The transverse-field Ising model on a fan of 4 triangles, at Γ = 1

With Pauli matrices on 6 sites, H = C − Γ Σ Xᵢ and C = Σ J ZᵢZⱼ over 9 bonds:
J = −1 on 1–2, 1–6, 2–3, 2–6, 3–4, 3–6, 4–5, 4–6, 5–6
Bound the lowest energy E₀.

Bounds are rounded outwards (lower ones down, upper ones up), and the values g(b) are rounded down before they are summed. Errors come from the printed bounds.

C is least, −9, in 2 configurations, such as all up. So −9 − 6×1 = −15 ≤ E₀ ≤ −9. Give each site half of its bonds' energy, of size at most ½Σ|J|. Xᵢ anticommutes with that, so E₀ ≥ −2×√(1² + 1²) − 3×√(1² + 1.5²) − √(1² + 2.5²) ≥ −10.930.

No off-diagonal element is positive, so E₀ ≥ min Hψ/ψ over configurations, for any ψ > 0 (Barta). Take ψ = r^(C/2) with r = 0.662. If flipping site i raises C by 2bᵢ, then Hψ/ψ = Σ g(bᵢ) with g(b) = −b/2 − 0.662ᵇ, which is at least −2.628 at b = 5, −1.791 at 3, −1.439 at 2, −1.162 at 1, −1 at 0, −1.011 at −1, −1.282 at −2, −1.947 at −3, −5.366 at −5. The worst configuration at each value of C:
C | configurations | down spins of the worst | Hψ/ψ
−9 | 2 | {} | g(5) + 3g(3) + 2g(2) ≥ −10.879
−5 | 4 | {1} | 3g(3) + g(2) + g(1) + g(−2) ≥ −9.256
−3 | 10 | {2} | 2g(3) + g(2) + g(1) + g(0) + g(−3) ≥ −9.13
−1 | 10 | {1,5} | g(3) + 3g(1) + 2g(−2) ≥ −7.841
1 | 20 | {1…5} | 3g(1) + 2g(0) + g(−5) ≥ −10.852
3 | 16 | {2,4} | g(1) + 2g(0) + g(−1) + 2g(−3) ≥ −8.067
5 | 2 | {1,3,5} | 3g(−1) + 2g(−2) + g(−3) ≥ −7.544
So Barta's bound is E₀ ≥ −10.879.

The eigenvector certifies −10.11927 ≤ E₀ ≤ −10.11926. It has mean X ≈ 0.38, and weight ≈ 0.79 on the 2 minima of C. Optimized Barta and Rayleigh bounds, with sizes counted after symmetry, and errors from that upper end relative to the 1.11926 that it gains below −9:
  log ψ ∝ C (1 parameter): −10.872 (67%) and −9.993 (11%)
  a weight per bond (5 parameters): −10.497 (34%) and −10.021 (8.8%)
  + ZᵢZⱼ at distance 2 (9 parameters): −10.232 (10%) and −10.085 (3.1%)
  + any function of each bᵢ (14 parameters): −10.1218 (0.23%) and −10.11921 (<0.01%)
Minimizing ⟨H⟩ subject only to ⟨O†O⟩ ≥ 0 needs no enumeration. It gives −10.306 (17%; 31 moments) with O spanned by 1 and single Paulis, −10.306 (17%; 56 moments) with bond ZZ too and −10.1268 (0.67%; 237 moments, 0.1 s) with all bond strings.

The two simple lower bounds at other fields, each retuned:
Γ | anticommutation ≥ | r | Barta ≥ | E₀ ≤
0.25 | −9.14 | 0.49 | −9.22 | −9.06
3 | −20.30 | 0.839 | −19.79 | −18.98
10 | −60.75 | 0.9496 | −60.45 | −60.24